Branching on symmetry in a 2-RDM bound: 9 electrons in 8 orbitals of Cu(CO)(OH)⁺

Cu(CO)(OH)⁺, linear at the metal. It lies in the xy plane. We keep 9 electrons in 8 localized ROHF/def2-SVP orbitals of the doublet, and freeze the other 42. Filled in the mean field: 1 = dyz(Cu), 2 = d(Cu), 3 = dxz(Cu), 4 = d′(Cu). Half filled: 5 = pz(O4). Empty: 6 = s(Cu), 7 = outer d(Cu), 8 = outer dxz(Cu). Outer orbitals lie beyond the valence shells.

H = Σ h_pq E_pq + ½ Σ (pq|rs)(E_pq E_rs − δ_qr E_ps), where E_pq = a_p†a_q + b_p†b_q, and a and b annihilate up and down electrons. Our bounds are for this finite model, defined by these rounded integrals, with h_pq = h_qp, (pq|rs) = (qp|rs) = (rs|pq) and all others zero. Repulsion integrals under 4 were replaced by their mean field. All energies are in millihartree.
h11 = −7435, h22 = −7675, h33 = −7673, h44 = −7283, h55 = −3456, h66 = −3513, h77 = −3965, h88 = −3965, h15 = −695, h24 = −38, h26 = 70, h27 = 1591, h38 = 1591, h46 = 1290, h47 = 5, h67 = −81
(11|11) = 952, (11|22) = 920, (11|33) = 918, (11|44) = 891, (11|55) = 336, (11|66) = 415, (11|77) = 594, (11|88) = 593, (22|22) = 1038, (22|33) = 994, (22|44) = 899, (22|55) = 315, (22|66) = 420, (22|77) = 646, (22|88) = 628, (33|33) = 1038, (33|44) = 900, (33|55) = 315, (33|66) = 420, (33|77) = 628, (33|88) = 646, (44|44) = 931, (44|55) = 319, (44|66) = 417, (44|77) = 589, (44|88) = 589, (55|55) = 785, (55|66) = 300, (55|77) = 285, (55|88) = 284, (66|66) = 302, (66|77) = 354, (66|88) = 355, (77|77) = 515, (77|88) = 490, (88|88) = 515
(12|12) = 36, (13|13) = 37, (14|14) = 25, (15|15) = 35, (16|16) = 7, (17|17) = 11, (18|18) = 11, (23|23) = 22, (24|24) = 43, (26|26) = 10, (27|27) = 135, (28|28) = 7, (34|34) = 43, (36|36) = 10, (37|37) = 7, (38|38) = 135, (46|46) = 66, (47|47) = 17, (48|48) = 17, (56|56) = 7, (67|67) = 20, (68|68) = 20, (78|78) = 12
(11|15) = 116, (11|24) = 18, (11|26) = −13, (11|27) = −218, (11|38) = −218, (11|46) = −184, (11|67) = 19, (22|15) = 114, (22|26) = −9, (22|27) = −260, (22|38) = −245, (22|46) = −184, (22|67) = 9, (33|15) = 114, (33|24) = −4, (33|26) = −8, (33|27) = −245, (33|38) = −260, (33|46) = −184, (33|67) = 8, (44|15) = 107, (44|26) = −7, (44|27) = −207, (44|38) = −207, (44|46) = −195, (44|67) = 6, (55|15) = −72, (55|27) = −17, (55|38) = −17, (55|46) = −21, (66|15) = 21, (66|27) = −43, (66|38) = −43, (66|46) = −42, (77|15) = 55, (77|27) = −88, (77|38) = −90, (77|46) = −75, (77|67) = 7, (88|15) = 55, (88|27) = −90, (88|38) = −88, (88|46) = −75, (88|67) = 5
(12|14) = −9, (12|16) = 4, (12|17) = −11, (12|25) = 7, (13|18) = −12, (13|35) = 7, (14|16) = −7, (14|17) = 5, (14|45) = 5, (15|27) = −40, (15|38) = −40, (15|46) = −32, (23|28) = −8, (23|37) = −8, (23|78) = 9, (24|26) = −12, (24|47) = −7, (24|67) = 19, (26|27) = 4, (26|47) = 12, (27|38) = 121, (27|46) = 78, (28|37) = 7, (34|36) = −12, (34|48) = −7, (34|68) = 19, (36|48) = 12, (38|46) = 78, (47|67) = 7, (48|68) = 7

We want a narrow window on the energy E of the lowest doublet. Does symmetry help more than further positivity conditions? The variational 2-RDM (two-electron reduced density matrix) lower bound, or bootstrap, is a semidefinite program. Its unknowns are the one- and two-body moments (expectation values), and it minimizes ⟨H⟩ under conditions that the true state meets. The moments that it finds, the minimizer, need not be those of any state. They can be taken real, and averaged over spin rotations and the changes of orbitals' signs that leave H unchanged. For an open shell, averaging over rotations makes the program smaller but the bound weaker. We start with the sum rules ⟨N⟩ = 9, ⟨E_pq N⟩ = 9⟨E_pq⟩ and ⟨S²⟩ = ¾, and with ⟨O†O⟩ ≥ 0 for every O that removes two electrons (the P condition), adds two (Q) or moves one (G). Our plan from the start is to branch on a symmetry. In the first step we compare that with some cheap conditions, and then we set a target for the gap. At each later step we try further conditions, going on to larger ones, up to a limit, if none gains much. We shortlist them by their results, and from that list keep the cheapest that meets the target, or else the cheapest that gains at least half as much as the best.

For orbital 1, say, α1 = a1†a1, β1 = b1†b1, α1′ = 1 − α1, n1 = E11, m1 = 2 − n1, q1 = n1 − 1, S1 is its spin, and z1, s1 and d1 project on zero, single and double occupation. A configuration lists the number of electrons in each orbital. The upper bound comes from a trial state, here the lowest doublet eigenvector, at −35469.879. Its main configurations, with their weights rounded down, are 22221000 97.5%, 21121011 0.43%, 21211110 0.34%, 22111101 0.34%, 22201200 0.25%, 22211100 0.24%. Numbers are computed in floating point unless they are called proved. Proved bounds are rounded outwards. Unproved energies and gains can be off by 1 in their last digit, as we round them so that they add up. Working uses the printed numbers, an expectation value given without working uses the unrounded moments, and a 0 may be a small number rounded.

Step 1. P, Q and G give −35471.984, which leaves a gap of 2.105. We show a few of the moments, rounded, in units of 10⁻⁴. We mostly pick ones that differ a lot from the trial state's, or that a test below depends on.
moment | meaning | trial state | minimizer
n6 | electrons in s(Cu) | 169 | 212
q5 | excess electrons in pz(O4) | 44 | 62
m4q5 | holes in d′(Cu) times excess electrons in pz(O4) | 17 | −45
q5n6 | excess electrons in pz(O4) times electrons in s(Cu) | 17 | −74
S5·S6 | spin correlation of pz(O4) and s(Cu) | 1 | 29
E51E64 | electrons from dyz(Cu) to pz(O4) and from d′(Cu) to s(Cu) | 538 | 726
E72E83 | electrons from d(Cu) to outer d(Cu) and from dxz(Cu) to outer dxz(Cu) | −1297 | −1381
Against the trial state, the minimizer changes the terms of H that move no electrons by +2.59. Among the others, it saves most on moving two electrons from d(Cu) and dxz(Cu) to outer d(Cu) and outer dxz(Cu) (−1.95), then two electrons from dyz(Cu) and d′(Cu) to pz(O4) and s(Cu) (−1.20).

To find the numbered tests, we scan thousands of simple inequalities at the minimizer, and pick a few that it breaks, favouring short ones with a large estimated gain.

(1) An odd number of electrons in dyz(Cu) and s(Cu) leaves a net spin. With Y = m1 − 2 q5 − n6 + 1 and T = S1 − S6, Y + 2Tz is odd, so its square is at least 1, and averaging over rotations gives 3Y² + 4T² ≥ 3.
⟨Y²⟩ = ⟨5 + 3 m1 − 4 q5 − n6 + 2 z1 − 4 s5 + 2 d6 − 4 m1q5 − 2 m1n6 + 4 q5n6⟩ = 50000 + 3(52) − 4(62) − 212 + 2(5) − 4(9937) + 2(54) − 4(34) − 2(34) + 4(−74) = 9566
⟨T²⟩ = ⟨¾ s1 + ¾ s6 − 2 S1·S6⟩ = ¾(41) + ¾(105) − 2(0) = 109.5
⟨3Y² + 4T² − 3⟩ = 3(9566) + 4(109.5) − 30000 = −864, which is impossible. The trial state gives 106.

Erdahl's T1 condition is ⟨O†O + OO†⟩ ≥ 0 for any sum O of products of three annihilators. The three-body terms cancel. T2 is like T1, but for products of a creator followed by two annihilators. T2′ extends T2 by letting each of its two squares add its own single annihilators, on any of the same orbitals, to O. Braces limit O to some orbitals. Three sets in braces give the orbitals for each of O's three factors.
A condition's cost is its number of Lagrange multipliers: one for an equation or inequality, and r(r + 1)/2 for each spin block with r rows, which makes 6304 for P, Q and G. Its least eigenvalue is that of its matrix at the current minimizer, in the moments' units, with a row for each distinct product of operators. Its gain is the rise in the bound when we add it and solve again.
To search for good orbitals for a type of condition, we estimate the gains of many choices, solve with up to three of the most promising, and list the best. Other candidates may just take the orbitals of a numbered test. In all we solve with 8 conditions, and list 5.
condition | cost | least eigenvalue | gain
(1) alone | 1 | – | 0.479
T2 on {1,4,5} | 423 | −29 | 0.236
T1 on {1,4}{2,7,8}{3,7,8} | 484 | −12 | 0.901
T2′ on {1,4,5} | 606 | −29 | 0.237
T1 on {1,2,4,5,6} | 875 | −51 | 0.962

Now consider symmetry. Every term of H changes the number of electrons in {1,5} or {3,8} by an even amount, so an eigenstate can be taken to have a definite parity there, which is that of the number of singly occupied orbitals.
{1,5} is odd in the trial state, which requires −1 + s1 + s5 = 0. The minimizer has ⟨−1 + s1 + s5⟩ = −10000 + 41 + 9937 = −22, which shows that it mixes in the other parity.
{3,8} is even in the trial state, which requires −s3 + s8 = 0. The minimizer has ⟨−s3 + s8⟩ = −103 + 78 = −25, which shows that it mixes in the other parity.

We can ask that a few orbitals have a positive reduced density matrix, with only the electron numbers and spins that the other orbitals can complete. Its higher moments are new unknowns, shared with any other condition on those orbitals.
We can add the density matrix of such a set with both parities, or branch: solve once with only its even states and once with only its odd ones, and take the lower of the two bounds.
orbitals | both parities | even | odd | gain
{1,5} | −35471.984 | −35255.380 | −35471.490 | 0.494
{3,8} | −35471.927 | −35471.806 | −35191.201 | 0.178
As planned, we branch. Going by the table, we pick {1,5}, which gains less than the best of the conditions above, even though we put a low cap on their cost. Adding all of T1 instead would gain 1.378 at a cost of 15792. The even branch is already above the trial state, so only the odd one needs more work, and its gap is 1.611. We set a target of 0.15. From now on, a density matrix keeps only the states that can occur in that branch.

Step 2.
moment | meaning | trial state | minimizer
m1n6 | holes in dyz(Cu) times electrons in s(Cu) | 18 | 24
q5n6 | excess electrons in pz(O4) times electrons in s(Cu) | 17 | −29
S3·S5 | spin correlation of dxz(Cu) and pz(O4) | 0 | −27
S5·S6 | spin correlation of pz(O4) and s(Cu) | 1 | 41
E72E83 | electrons from d(Cu) to outer d(Cu) and from dxz(Cu) to outer dxz(Cu) | −1297 | −1357

The negative eigenvalues of the whole T1 matrix, over spin orbitals, add up to −445 in those units, with most weight on products of the orbitals 456 (11%), 556 (11%), 247 (8%) and 348 (7%). Those of T2 add up to −1049, led by 5†46 (3%), 6†56 (3%), 4†55 (3%) and 6†27 (3%).

(2) An odd number of electrons in dyz(Cu) and s(Cu) leaves a net spin. With Y = m1 − 2 q5 − n6 + 1 and T = S1 + S6, Y + 2Tz is odd, so 3Y² + 4T² ≥ 3.
⟨Y²⟩ = ⟨5 + 3 m1 − 4 q5 − n6 + 2 z1 − 4 s5 + 2 d6 − 4 m1q5 − 2 m1n6 + 4 q5n6⟩ = 50000 + 3(54) − 4(45) − 213 + 2(4) − 4(9954) + 2(39) − 4(45) − 2(24) + 4(−29) = 9695
⟨T²⟩ = ⟨¾ s1 + ¾ s6 + 2 S1·S6⟩ = ¾(46) + ¾(134) + 2(0) = 135
⟨3Y² + 4T² − 3⟩ = 3(9695) + 4(135) − 30000 = −375, which is impossible. The trial state gives 107.

(3) X = 2 q5 + n6 − m1 takes integer values, so X² ≥ X.
⟨X⟩ = ⟨2 q5 + n6 − m1⟩ = 2(45) + 213 − 54 = 249
⟨X²⟩ = ⟨4 + m1 + n6 + 2 z1 − 4 s5 + 2 d6 − 4 m1q5 − 2 m1n6 + 4 q5n6⟩ = 40000 + 54 + 213 + 2(4) − 4(9954) + 2(39) − 4(45) − 2(24) + 4(−29) = 193
⟨½X(X − 1)⟩ = ½(193) − ½(249) = −28, which is impossible. The trial state gives 47. Mixing in 28/75 ≈ 37% of the trial state would repair it, so alone it can close at most that much of the gap.

Doublet or quartet limits O to that spin. A density matrix has a row for each allowed state. Higher moments are chosen to make the least eigenvalue as large as possible, even where kept conditions share them.
We solve with 12 conditions, and list 9.
condition | cost | least eigenvalue | gain
(3) alone | 1 | – | 0.063
density matrix of {1,5,6} | 28 | −2.3 | 0.368
(3) for every choice of orbitals | 168 | – | 0.063
density matrix of {1,4,5,6} | 234 | −1.2 | 0.621
quartet T2 on {2,3,7,8} | 300 | −3.5 | 0.231
T1 on {1,2,4,5,6} | 875 | −25 | 0.551
T1 on {1,4,5,6,8} | 875 | −25 | 0.563
T2 on {5,6,7,8}†{7,8}{2,3,4} | 1476 | −6.4 | 0.465
quartet T1 | 1596 | −5.4 | 0.671
We keep the density matrix of {1,5,6}, and the gap falls to 1.243.

Step 3.
moment | meaning | trial state | minimizer
d7 | outer d(Cu) doubly occupied | 17 | 20
d8 | outer dxz(Cu) doubly occupied | 17 | 20
S3·S5 | spin correlation of dxz(Cu) and pz(O4) | 0 | −20
S5·S6 | spin correlation of pz(O4) and s(Cu) | 1 | 21
E72E83 | electrons from d(Cu) to outer d(Cu) and from dxz(Cu) to outer dxz(Cu) | −1297 | −1349

The negative eigenvalues of T1 add up to −221, led by 247 (6%), 348 (6%), 257 (5%) and 456 (5%). Those of T2 add up to −640, led by 7†27 (3%), 8†38 (3%), 7†38 (3%) and 8†27 (3%).

(4) W = 8 S2·S7 + 3 S6·S7 vanishes unless outer d(Cu) has an unpaired electron. If only orbital 2 has one too, W ≥ −6, and if only 6 has, W ≥ −9/4. If both have, W is 11/4 in the quartet and −25/4 or ¾ in the doublets. So W ≥ −(25/4) s7.
⟨(25/4) s7 + 8 S2·S7 + 3 S6·S7⟩ = −27, which is impossible. The trial state gives 15.2.

(5) This tests the amplitude for moving two electrons from dxz(Cu) and outer d(Cu) to d(Cu) and outer dxz(Cu) with the T2 operators u = b8†a3a8, v = b7†a2a8, w = b7†a3a7 and x = b6†a4a8, writing (u,v) for ⟨u†v + vu†⟩.
(u,u) = ⟨α3α8β8′ + α3′α8′β8⟩ = ⟨½ n8 − d8 + ⅔ S3·S8⟩ = ½(123) − 20 + ⅔(−64) ≈ −1.2, which is already impossible
(v,v) = ⟨α2β7′α8 + α2′β7α8′⟩ = ⟨½ n8 + ¼ m2n7 − ¼ m2n8 − ¼ n7n8 + ⅓ S2·S7 + ⅓ S2·S8 + ⅓ S7·S8⟩ = ½(123) + ¼(160) − ¼(54) − ¼(64) + ⅓(−65) + ⅓(2) + ⅓(−4) ≈ 50
(w,w) = ⟨α3α7β7′ + α3′α7′β7⟩ = ⟨½ n7 − d7 + ⅔ S3·S7⟩ = ½(124) − 20 + ⅔(2) ≈ 43
(x,x) = ⟨α4β6′α8 + α4′β6α8′⟩ = ⟨½ n8 + ¼ m4n6 − ¼ m4n8 − ¼ n6n8 + ⅓ S4·S6 + ⅓ S4·S8 + ⅓ S6·S8⟩ = ½(123) + ¼(243) − ¼(47) − ¼(46) + ⅓(−81) + ⅓(8) + ⅓(−10) ≈ 71
(u,v) = ⟨−a2†b8†b7a3⟩ = ⟨−⅓ E23E87 − ⅙ E83E27⟩ = −⅓(−103) − ⅙(191) = 2.5
(u,w) = ⟨−a7†b8†b7a8⟩ = ⟨⅔ S7·S8⟩ = ⅔(−4) ≈ −2.7
(u,x) = ⟨−a4†b8†b6a3⟩ = ⟨−⅓ E43E86 − ⅙ E83E46⟩ = −⅓(−140) − ⅙(220) = 10
(v,w) = ⟨a2†a8†a7a3⟩ = ⟨⅙ E23E87 − ⅙ E83E27⟩ = ⅙(−103) − ⅙(191) = −49
(v,x) = ⟨−a4†b7†b6a2⟩ = ⟨−⅓ E42E76 − ⅙ E72E46⟩ = −⅓(−140) − ⅙(221) ≈ 9.8
(w,x) = 0
For O = 4u + 3v + 3w − x, (O,O) = 16(−1.2) + 9(50) + 9(43) + 71 + 24(2.5) + 24(−2.7) − 8(10) + 18(−49) − 6(9.8) − 6(0) ≈ −137, which is impossible. The trial state gives 36.

We solve with 13 conditions, and list 8.
condition | cost | least eigenvalue | gain
(5) with any coefficients | 10 | −4.3 | 0.149
density matrix of {3,7,8} | 105 | −0.22 | 0.052
density matrix of {2,6,7} | 105 | −0.18 | 0.102
quartet T2 on {2,3,7,8} | 300 | −3.8 | 0.164
T1 on {7,8}{1,3,4}{2,3,4} | 484 | −2.7 | 0.242
T2 on {6,7,8}†{7,8}{2,3,4} | 837 | −4.5 | 0.313
doublet T2 on {2,4,6,7,8}†{2,7}{3,7,8} | 1540 | −2.8 | 0.054
quartet T1 | 1596 | −2.8 | 0.353
We keep T1 on {7,8}{1,3,4}{2,3,4}, and the gap falls to 1.001.

Step 4. The unit is now 10⁻⁵.
moment | meaning | trial state | minimizer
m4n6 | holes in d′(Cu) times electrons in s(Cu) | 2229 | 2397
m4q5 | holes in d′(Cu) times excess electrons in pz(O4) | 168 | 227
S3·S5 | spin correlation of dxz(Cu) and pz(O4) | 0 | −122
S5·S6 | spin correlation of pz(O4) and s(Cu) | 9 | 176
E72E83 | electrons from d(Cu) to outer d(Cu) and from dxz(Cu) to outer dxz(Cu) | −12975 | −13397
Against the trial state, the minimizer changes the terms of H that move no electrons by +2.22. Among the others, it saves most on moving two electrons from d(Cu) and dxz(Cu) to outer d(Cu) and outer dxz(Cu) (−1.02), then an electron from d′(Cu) to s(Cu) (−0.57).

The negative eigenvalues of T1 add up to −858, led by 456 (12%), 368 (8%), 257 (7%) and 556 (6%). Those of T2 add up to −3657, led by 7†27 (4%), 6†27 (4%), 5†38 (3%) and 8†38 (3%).

(6) An odd number of electrons in d′(Cu) and s(Cu) leaves a net spin. With Y = m4 − 2 q5 − n6 + 1 and T = S4 + S6, Y + 2Tz is odd, so 3Y² + 4T² ≥ 3.
⟨Y²⟩ = ⟨5 + 3 m4 − 4 q5 − n6 + 2 z4 − 4 s5 + 2 d6 − 4 m4q5 − 2 m4n6 + 4 q5n6⟩ = 500000 + 3(1796) − 4(457) − 1871 + 2(325) − 4(99543) + 2(333) − 4(227) − 2(2397) + 4(143) = 99703
⟨T²⟩ = ⟨¾ s4 + ¾ s6 + 2 S4·S6⟩ = ¾(1147) + ¾(1204) + 2(−820) ≈ 123
⟨3Y² + 4T² − 3⟩ = 3(99703) + 4(123) − 300000 = −399, which is impossible. The trial state gives 403.

(7) X = 2 q5 + n6 − m1 − m4 takes integer values, so X² ≥ X.
⟨X⟩ = ⟨2 q5 + n6 − m1 − m4⟩ = 2(457) + 1871 − 493 − 1796 = 496
⟨X²⟩ = ⟨4 + m1 + m4 + n6 + 2 z1 + 2 z4 − 4 s5 + 2 d6 + 2 m1m4 − 4 m1q5 − 2 m1n6 − 4 m4q5 − 2 m4n6 + 4 q5n6⟩ = 400000 + 493 + 1796 + 1871 + 2(18) + 2(325) − 4(99543) + 2(333) + 2(197) − 4(457) − 2(214) − 4(227) − 2(2397) + 4(143) = 348
⟨½X(X − 1)⟩ = ½(348) − ½(496) = −74, which is impossible. The trial state gives 38. So alone it can close at most 74/112 ≈ 66% of the gap.

We solve with 22 conditions, and list 12. From a long list like this one we also drop some at random, but never the best of all.
condition | cost | least eigenvalue | gain
(7) alone | 1 | – | 0.026
density matrix of {4,5,6} | 105 | −4.3 | 0.042
(6) for every choice of orbitals | 168 | – | 0.015
density matrix of {1,4,5,6} | 234 | −2.4 | 0.123
density matrix of {2,4,6,7} | 934 | −0.93 | 0.166
quartet T2 on {2,4,6,7,8} | 1275 | −35 | 0.084
quartet T1 | 1596 | −18 | 0.117
T1 on {1,2,4}{1,2,8}{1,3,6,7} | 1609 | −15 | 0.123
density matrices of {2,4,6,7} and {3,4,6,8} | 1868 | −0.93 | 0.330
T2′ on {2,4,6,7}†{2,4,7}{4,6,7} | 2380 | −34 | 0.102
T1 on {2,3,4,6,7,8} | 2695 | −29 | 0.142
quartet T2 on {2,3,4,6,7,8} | 4095 | −37 | 0.277
We keep the density matrix of {2,4,6,7}, and the gap falls to 0.835.

Step 5. The unit is now 10⁻⁴.
moment | meaning | trial state | minimizer
d8 | outer dxz(Cu) doubly occupied | 17 | 19
S2·S5 | spin correlation of d(Cu) and pz(O4) | 0 | −10
S3·S8 | spin correlation of dxz(Cu) and outer dxz(Cu) | −64 | −65
S5·S6 | spin correlation of pz(O4) and s(Cu) | 1 | 17
E72E83 | electrons from d(Cu) to outer d(Cu) and from dxz(Cu) to outer dxz(Cu) | −1297 | −1334

The negative eigenvalues of T1 add up to −61, led by 456 (18%), 257 (12%), 556 (9%) and 358 (4%). Those of T2 add up to −252, led by 5†27 (6%), 8†38 (4%), 2†25 (3%) and 6†56 (3%).

(8) This tests the amplitude for moving two electrons from dxz(Cu) and s(Cu) to d′(Cu) and outer dxz(Cu) with the T2 operators u = b8†a3a8 and v = b6†a4a8.
(u,u) = ⟨α3α8β8′ + α3′α8′β8⟩ = ⟨½ n8 − d8 + ⅔ S3·S8⟩ = ½(124) − 19 + ⅔(−65) ≈ −0.3, which is already impossible
(v,v) = ⟨α4β6′α8 + α4′β6α8′⟩ = ⟨½ n8 + ¼ m4n6 − ¼ m4n8 − ¼ n6n8 + ⅓ S4·S6 + ⅓ S4·S8 + ⅓ S6·S8⟩ = ½(124) + ¼(238) − ¼(45) − ¼(44) + ⅓(−82) + ⅓(7) + ⅓(−8) ≈ 72
(u,v) = ⟨−a4†b8†b6a3⟩ = ⟨−⅓ E43E86 − ⅙ E83E46⟩ = −⅓(−135) − ⅙(219) = 8.5
For O = 8u − v, (O,O) = 64(−0.3) + 72 − 16(8.5) ≈ −83, which is impossible. The trial state gives 36.

We solve with 14 conditions, and list 12.
condition | cost | least eigenvalue | gain
T2 on {6,8}†{8}{3,4} | 46 | −1.2 | 0.038
T1 on {1}{2,3,6}{4,7,8} | 216 | −0.58 | 0.071
density matrix of {3,4,6,8} | 934 | −0.05 | 0.164
T2 on {3,4,6,7,8}†{3,8}{3,4,8} | 940 | −1.6 | 0.074
quartet T1 | 1596 | −1.9 | 0.075
density matrices of {2,4,6,7} and {3,4,6,8} | 1868 | −0.05 | 0.164
density matrices of {3,4,6,8} and {3,6,7,8} | 1868 | −0.05 | 0.191
T1 on {1,2,3,4,5,6,8} | 6958 | −5.9 | 0.130
all of T1 | 15792 | −6.2 | 0.200
T2′ on {2,3,4,7,8}†{2,4,6,7,8}{2,3,4,6,7,8} | 20428 | −2.5 | 0.158
quartet T2 | 25200 | −4.3 | 0.170
T2 on {2,3,4,6,7,8}†{2,3,4,5,6}{1,3,4,5,6,7,8} | 63975 | −5.5 | 0.206
We keep the density matrix of {3,4,6,8}, and the gap falls to 0.671.

Step 6.
moment | meaning | trial state | minimizer
d6 | s(Cu) doubly occupied | 29 | 34
S4·S5 | spin correlation of d′(Cu) and pz(O4) | −1 | −15
S5·S6 | spin correlation of pz(O4) and s(Cu) | 1 | 20
E64 | an electron from d′(Cu) to s(Cu) | 581 | 593
E82E73 | electrons from d(Cu) to outer dxz(Cu) and from dxz(Cu) to outer d(Cu) | 570 | 491

The negative eigenvalues of T1 add up to −34, led by 456 (33%), 556 (16%), 127 (4%) and 455 (4%). Those of T2 add up to −121, led by 6†56 (8%), 5†46 (6%), 4†45 (3%) and 8†38 (3%).

(9) This tests the spins and occupations of d′(Cu), pz(O4) and s(Cu) with the T2 operators u = b6†b5a6, v = b4†a4b5, w = α6a5 and x = β6a5.
(u,u) = ⟨β5α6β6′ + β5′α6′β6⟩ = ⟨½ n6 − d6 − ⅔ S5·S6⟩ = ½(182) − 34 − ⅔(20) ≈ 44
(v,v) = ⟨α4β4′β5 + α4′β4β5′⟩ = ⟨½ m4 − z4 − ⅔ S4·S5⟩ = ½(176) − 31 − ⅔(−15) = 67
(w,w) = ⟨α5α6 + α5′α6⟩ = ⟨½ n6⟩ = ½(182) = 91
(x,x) = ⟨α5β6 + α5′β6⟩ = ⟨½ n6⟩ = ½(182) = 91
(u,v) = ⟨a4†b6†b4a6⟩ = ⟨−⅔ S4·S6⟩ = −⅔(−82) ≈ 55
(u,w) = ⟨−a5†b6†b5a6⟩ = ⟨⅔ S5·S6⟩ = ⅔(20) ≈ 13.3
(u,x) = ⟨a5†b6†b5a6⟩ = ⟨−⅔ S5·S6⟩ = −⅔(20) ≈ −13.3
(v,w) = 0
(v,x) = 0
(w,x) = ⟨α6β6⟩ = ⟨d6⟩ = 34
For O = 5u − 4v − w + x, (O,O) = 25(44) + 16(67) + 91 + 91 − 40(55) − 10(13.3) + 10(−13.3) + 8(0) − 8(0) − 2(34) = −180, which is impossible. The trial state gives 229. So alone it can close at most 180/409 ≈ 44% of the gap.

condition | cost | least eigenvalue | gain
(9) alone | 1 | – | 0.004
density matrix of {4,5,6} | 105 | −0.59 | 0.021
all of T1 | 15792 | −6.0 | 0.109
doublet T2 on {1,2,3,4,5,6,7,8}†{2,4,6,8}{1,2,3,4,5,7} | 62128 | −6.4 | 0.131
T2 on {2,3,4,6,7,8}†{2,3,4,5,6}{1,3,4,5,6,7,8} | 63975 | −6.7 | 0.069
We keep all of T1, and the gap falls to 0.562.

We stop here, at our limit of six steps.

The bound falls short of the target. Without branching, the same additions and the density matrix of {1,5} with both parities would leave 0.590. For comparison, the odd branch would leave 0.691 with all of T1 at a cost of 15792, or 0.084 with all of T2′ at a cost of 164856.

For the member of the multiplet with Sz = S, which S₊ annihilates, instead of the average over rotations, P, Q and G alone would cost 18200 and leave an energy gap of 1.003.

For the conditions that we kept, the Lagrange multipliers write H as a constant plus terms with nonnegative expectation values (a sum-of-squares certificate, too long to print). Rounding them and the trial state, checking in exact arithmetic and rounding the result outwards proves that the even branch is at least −35255.381, and that −35470.442 ≤ E ≤ −35469.878.
Evaluating the certificate in the trial state shows where the remaining gap is, rounded so as to add up: 0.031 in P, 0.028 in Q, 0.387 in G, 0.043 in the density matrix of {2,4,6,7}, 0.040 in the density matrix of {3,4,6,8} and 0.033 in all of T1. The other conditions have under 0.001 each.